A sum of squares for two coupled anharmonic coordinates

(a) A particle in two dimensions has H = −∇² + V with V = x⁴/2 + 4x²y² + 4y⁴ (ħ²/2m = 1). E₀ is its lowest energy. Enclose E₀ between a sum of squares and a Gaussian.
(b) As in (a), with V = 4x⁴ + 4x²y² + 4y⁴.

Bounds are rounded outwards (lower ones down, upper ones up). Gaps and percentages come from the rounded numbers as printed.

(a) For any real vector field W, H = ΣAᵢ†Aᵢ + U with Aᵢ = ∂ᵢ + Wᵢ and U = V + div W − |W|². So E₀ ≥ min U.

W = (x, y) has div W = 2 and |W|² = x² + y², so
  U = x⁴/2 + 4x²y² + 4y⁴ − x² − y² + 2
    = (1/2)(x² + y² − 1)² + 7y⁴/2 + 3x²y² + 3/2
and E₀ ≥ 3/2 = 1.5.

W = (x, 5y/3) has div W = 8/3 and |W|² = x² + 25y²/9, so
  U = x⁴/2 + 4x²y² + 4y⁴ − x² − 25y²/9 + 8/3
    = (1/2)(x² + 5y²/2 − 1)² + (7/8)(y² − 10/63)² + 3x²y²/2 + 1216/567
and E₀ ≥ 1216/567 > 2.14.

Upper bound. Let ψ² be Gaussian with variances (α, β) and mean 0, so that its kinetic energy is 1/(4α) + 1/(4β). Here ⟨V⟩ = 3α²/2 + 4αβ + 12β². With α = 4/11 and β = 1/5, E₀ ≤ (11/16 + 5/4) + (24/121 + 16/55 + 12/25) < 2.91.

So 2.14 ≤ E₀ ≤ 2.91, a gap of 27% of the zero-point energy. Numerically (uncertified) E₀ ≈ 2.862. On the same scale the lower bounds 1.50 and 2.14 miss it by 48% and 25%, and the upper by 1.7%.

(b) W = (2x, 2y) has div W = 4 and |W|² = 4x² + 4y², so
  U = 4x⁴ + 4x²y² + 4y⁴ − 4x² − 4y² + 4
    = 4(x² + y²/2 − 1/2)² + 3(y² − 1/3)² + 8/3
and E₀ ≥ 8/3 > 2.66.

Upper bound. Here ⟨V⟩ = 12α² + 4αβ + 12β². With α = 1/5 and β = 1/5, E₀ ≤ (5/4 + 5/4) + (12/25 + 4/25 + 12/25) = 181/50 = 3.62.

So 2.66 ≤ E₀ ≤ 3.62, a gap of 27% of the zero-point energy. Numerically (uncertified) E₀ ≈ 3.557. On the same scale the lower bound misses it by 25%, and the upper by 1.8%.